The order of the low levels of BHeH⁶⁺ (line, R = 1.5 bohr)

Two electrons move in the continuum around fixed nuclei: B, H and He lie on a line in that order, with spacing R, where R = 1.5. In atomic units Ĥ = h₁ + h₂ + 1/r₁₂, with h = −∇²/2 − 5/r_B − 1/r_H − 2/r_He. Energies omit the nuclear repulsion, 2/1.5 + 5/1.5 + 10/3 = 8. The point group is C∞v, of whose rotations about the z axis only multiples of 45° are used to sort the states. Levels are numbered 1¹Σ⁺, 2¹Σ⁺, … in each sector. How much of their order can be proved?

Bounds are rounded outwards (lower ones down, upper ones up). Gaps come from the printed numbers.

The states of h below −1.98 are counted by the eigenvalues above 1 of its Birman–Schwinger kernel. Expanding that in 1518 Sturmians, with a bound on the rest, shows that eigenvalue number 19 is at most 0.955, so there are only 18: 8×σ + 4×π + δ. Gaussian orbitals |i⟩ approximate those, and 7×σ + 3×π + δ more allow for correlation. Bounds on their residuals prove h ≥ Σ eᵢ|i⟩⟨i| − 1.98(1 − P), where P projects on all 33. These are the main ones used below, with their radius about the centre of charge, their mean inverse distance from each kind of centre (which shows where they sit) and their e:

orbital | √⟨r²⟩ | ⟨1/r_B⟩ | ⟨1/r_H⟩ | ⟨1/r_He⟩ | e
1σ | 0.995 | 5.00 | 0.67 | 0.33 | −13.836
2σ | 1.02 | 1.02 | 1.32 | 0.58 | −5.140
1π | 1.35 | 1.26 | 0.64 | 0.34 | −4.407
3σ | 1.95 | 0.53 | 0.75 | 1.77 | −4.360
4σ | 1.8 | 1.29 | 0.48 | 0.28 | −4.153
5σ | 1.6 | 0.79 | 1.14 | 0.89 | −3.150
2π | 1.8 | 0.59 | 0.72 | 0.53 | −2.916
6σ | 2.2 | 0.57 | 0.61 | 0.44 | −2.587

Without repulsion a configuration has its bare energy, the sum of its e. A state with an electron outside P is only known to lie above −13.836 − 1.98 = −15.816, a ceiling on every bound from these orbitals. Bazley's projection restores part of the repulsion: by Cauchy–Schwarz, 1/r₁₂ is at least the operator that is (Q r₁₂ Q)⁻¹ on a set Q of configurations and 0 elsewhere, so that replacement lowers every level. Here Q holds all 1089 products, and the true Ĥ in the same space gives upper bounds (35 s). Each gap is relative to the level's distance below the one-electron ion at −13.835.

level | leading configuration (uncertified) | its bare energy | lower | upper | gap
1¹Σ⁺ | (1σ)² 98% | −13.836 − 13.836 = −27.672 | −24.908 | −24.693 | 2.0%
1³Σ⁺ | 1σ 2σ 84% | −13.836 − 5.140 = −18.976 | −18.208 | −18.202 | 0.14%
2¹Σ⁺ | 1σ 2σ 75% | −13.836 − 5.140 = −18.976 | −18.172 | −18.160 | 0.28%
2³Σ⁺ | 1σ 3σ 81% | −13.836 − 4.360 = −18.196 | −17.672 | −17.665 | 0.18%
3¹Σ⁺ | 1σ 3σ 73% | −13.836 − 4.360 = −18.196 | −17.621 | −17.600 | 0.56%
1³Π | 1σ 1π 96% | −13.836 − 4.407 = −18.243 | −17.191 | −17.178 | 0.39%
1¹Π | 1σ 1π 92% | −13.836 − 4.407 = −18.243 | −17.107 | −17.078 | 0.89%
3³Σ⁺ | 1σ 4σ 96% | −13.836 − 4.153 = −17.989 | −17.010 | −16.999 | 0.35%
4¹Σ⁺ | 1σ 4σ 93% | −13.836 − 4.153 = −17.989 | −16.891 | −16.856 | 1.2%
4³Σ⁺ | 1σ 5σ 94% | −13.836 − 3.150 = −16.986 | −16.287 | −16.251 | 1.5%
5¹Σ⁺ | 1σ 5σ 89% | −13.836 − 3.150 = −16.986 | −16.229 | −16.173 | 2.4%
2³Π | 1σ 2π 92% | −13.836 − 2.916 = −16.752 | −16.223 | −16.204 | 0.80%
2¹Π | 1σ 2π 89% | −13.836 − 2.916 = −16.752 | −16.206 | −16.183 | 0.98%
5³Σ⁺ | 1σ 6σ 93% | −13.836 − 2.587 = −16.423 | −15.937 | −15.921 | 0.77%

The same calculation puts every other level at −15.917 or above, so exactly 5·1 + 2·2 + 5·3 + 2·6 = 36 states lie lower, counting each level's spin and spatial degeneracy. The proved order is 1¹Σ⁺ < 1³Σ⁺ < 2¹Σ⁺ < 2³Σ⁺ < 3¹Σ⁺ < 1³Π < 1¹Π < 3³Σ⁺ < 4¹Σ⁺ < 4³Σ⁺ < {5¹Σ⁺, 2³Π, 2¹Π} < 5³Σ⁺, with overlapping enclosures in braces. Repulsion puts 3¹Σ⁺ below 1¹Π, although 1σ 3σ starts 0.047 above 1σ 1π.

Separate Temple–Lehmann bounds with correlated Gaussians narrow 1¹Σ⁺ to [−24.7024293, −24.7024179], 1³Σ⁺ to [−18.20379, −18.20248], 2¹Σ⁺ to [−18.1634, −18.1608], 3¹Σ⁺ to [−17.6070, −17.6019], 1³Π to [−17.180369, −17.179808] and 4¹Σ⁺ to [−16.8654, −16.8598].

Where one configuration makes up at least half of both a triplet and a singlet of the same symmetry, the best of these enclosures test Hund's rule. The means are those of the pure configuration in each spin:

configuration | levels | ⟨r₁₂⟩ | ⟨1/r₁₂⟩ | singlet − triplet | lower level
1σ 2σ | 1³Σ⁺, 2¹Σ⁺ | 1.38, 1.35 | 0.894, 1.02 | [0.03908, 0.04299] | triplet
1σ 3σ | 2³Σ⁺, 3¹Σ⁺ | 2.63, 2.62 | 0.486, 0.527 | [0.0580, 0.0701] | triplet
1σ 1π | 1³Π, 1¹Π | 1.06, 1.01 | 1.14, 1.31 | [0.072808, 0.102369] | triplet
1σ 4σ | 3³Σ⁺, 4¹Σ⁺ | 1.15, 1.12 | 1.04, 1.25 | [0.1336, 0.1502] | triplet
1σ 5σ | 4³Σ⁺, 5¹Σ⁺ | 1.93, 1.91 | 0.714, 0.796 | [0.022, 0.114] | triplet
1σ 2π | 2³Π, 2¹Π | 2.13, 2.13 | 0.572, 0.595 | [−0.002, 0.040] | undecided